Temple's bound for H₆⁵⁺ as a piece of the simple cubic lattice

Nuclei 1–6, each of charge 1, are fixed at (0,0,1), (0,1,1), (0,2,0), (0,2,1), (1,2,1) and (2,2,1), in units of 2. An electron in ℝ³, at distances r₁, …, r₆ from them, has H = −½Δ − 1/r₁ − … − 1/r₆ in atomic units. We enclose its ground energy E from a trial function's mean ⟨H⟩ and variance σ².

Bounds are rounded outwards (lower ones down, upper ones up), and gaps come from the printed numbers. Each basis's ⟨H⟩ and Eckart's numerator are rounded up, and ρ and Eckart's denominator down.

The point group Cs makes the sites within {1,6} and {2,5} equivalent. The distances, which the sums use unrounded, are
site | to 1 | to 2 | to 3 | to 4 | to 5 | to 6 | others' charge/distance, summed | ⟨H⟩ in its 1s orbital
1 | 0 | 2 | 4.47 | 4 | 4.47 | 5.66 | 1.37 | −1.85
2 | 2 | 0 | 2.83 | 2 | 2.83 | 4.47 | 1.93 | −2.37
3 | 4.47 | 2.83 | 0 | 2 | 2.83 | 4.47 | 1.65 | −2.12
4 | 4 | 2 | 2 | 0 | 2 | 4 | 2.00 | −2.42

The ground state has no node, so the group leaves it unchanged, and all trial functions below are invariant too. If ρ is at most the next level of that symmetry, then ⟨(H−E)(H−ρ)⟩ ≥ 0, so E ≥ ⟨H⟩ − σ²/(ρ − ⟨H⟩) once ⟨H⟩ < ρ. Birman–Schwinger with N Sturmian shells on each of the 6 sites and a bounded tail certifies these floors under the first three such levels:
N | lowest | second | third | time
2 | −3.70 | −3.60 | −3.54 | 30 ms
4 | −2.79 | −2.36 | −2.19 | 40 ms
6 | −2.70 | −2.18 | −1.98 | 0.1 s
8 | −2.69 | −2.15 | −1.95 | 0.6 s
10 | −2.677 | −2.139 | −1.936 | 4.3 s
So take ρ = −2.14.

As a first trial function u, add up
−e^(−0.15rᵢ²) + e^(−1.2rᵢ²) for i = 1,6;
2e^(−0.15rᵢ²) + 7e^(−1.2rᵢ²) for i = 2,5;
4e^(−1.2r₃²);
10e^(−1.2r₄²).
With T = −½Δ and V = T − H, normalized u has ⟨T⟩ = 0.697, ⟨V⟩ = 3.242, ‖Tu‖² = 1.650, 2⟨Tu,Vu⟩ = 6.202 and ⟨V²⟩ = 11.842. So ⟨H⟩ is in [−2.545, −2.544] and σ² = ‖Hu‖² − ⟨H⟩² ≈ 1.650 − 6.202 + 11.842 − 6.475, from unrounded integrals, is at most 0.815, which gives E ≥ −2.545 − 0.815/0.404 ≥ −4.57.

Now give each site Gaussians with exponents 0.03×2.5ʲ, j = 0–31 for s, 1–10 for p, 1–6 for d and 2–4 for f, and keep their combinations of that symmetry; the interval integrals take 16 s. Temple uses the Ritz vector, and Lehmann's bound is Temple's maximized over the basis, which grows in j or in angular momentum, whichever gives the smaller σ². The split is the percentage of σ² within 0.1 of a site, from 0.1 to 1, and beyond 1 (uncertified).
basis | size | ⟨H⟩ | σ² ≤ | split | Temple | Lehmann | its gap/(−E)
s, j≤3 | 16 | −2.592 | 0.495 | 33/52/15 | −3.69 | −3.59 | 37%
s, j≤6 | 28 | −2.638 | 0.309 | 69/19/12 | −3.26 | −3.17 | 20%
s, j≤10 | 44 | −2.640 | 0.112 | 44/24/32 | −2.87 | −2.84 | 7.5%
sp, j≤10 | 144 | −2.6707 | 0.0497 | 91/4/5 | −2.765 | −2.759 | 3.3%
sp, j≤15 | 164 | −2.6707 | 0.00887 | 54/17/29 | −2.688 | −2.687 | 0.61%
sp, j≤20 | 184 | −2.67077 | 0.00461 | 12/33/55 | −2.6795 | −2.6782 | 0.28%
spd, j≤20 | 280 | −2.67174 | 0.000594 | 81/8/11 | −2.6729 | −2.6729 | 0.043%
spd, j≤25 | 300 | −2.671746 | 0.000164 | 34/27/39 | −2.67206 | −2.67202 | 0.010%
spdf, j≤25 | 366 | −2.671758 | 7.87×10⁻⁵ | 69/17/14 | −2.67191 | −2.67189 | 0.0049%
spdf, j≤31 | 390 | −2.6717584 | 3.26×10⁻⁵ | 23/42/35 | −2.671820 | −2.671801 | 0.0016%
In the last row Temple's bound is 3.26×10⁻⁵/0.532 ≈ 6.1×10⁻⁵ under ⟨H⟩, and beats the Sturmian floor −2.677.

Raising the top exponent from 286 to 27940 divides σ² by 5.6 and lifts Temple's bound by 0.077, while the unrounded ⟨H⟩ moves by 6×10⁻⁶. A missing cusp costs variance in proportion to (charge × ψ)² at the site. The best ψ has |ψ| = 0.048 at {1,6}, |ψ| = 0.31 at {2,5}, |ψ| = 0.19 at {3} and |ψ| = 0.45 at {4}, which, counting every site, predicts shares of 1%, 44%, 8% and 47%; within 0.1 of the sites, the row sp, j≤10 has 1%, 45%, 8% and 46%.

Leaving out some of the 390 functions moves the two unrounded bounds as follows:
left out | ⟨H⟩ rises by | Lehmann falls by
j>10 | 5.9×10⁻⁶ | 0.081
exponents up to 0.075 | 2.3×10⁻⁷ | 2.7×10⁻⁶
p | 0.0015 | 0.014
d | 0.00059 | 0.0035
f | 1.2×10⁻⁵ | 0.00013
those on {1,6} | 0.00047 | 0.00072
those on {2,5} | 0.023 | 0.026
those on {3} | 0.0034 | 0.0033
those on {4} | 0.017 | 0.026

The second level's floor from N = 2, −3.60, is under E itself and can't serve as ρ. With ρ = −2.36 from N = 4, Temple's last gap would be 0.00010 in place of 6.1×10⁻⁵. Ignoring symmetry, ρ couldn't exceed the first excited level, about −2.251 (uncertified), which would widen the gap at least 1.2-fold. Lehmann's method with two levels under ρ = −1.94 gives E ≥ −2.671789. Its floor for the second level of this symmetry, with the second Ritz value, puts that level in [−2.13022, −2.13010], which is [0.54153, 0.54169] above E. By Eckart's inequality, at most (⟨H⟩ − E)/(ρ − E) ≤ 3.1×10⁻⁵/0.531 ≤ 5.9×10⁻⁵ of the last Ritz vector's squared norm lies outside the true state. Altogether −2.671789 ≤ E ≤ −2.6717584.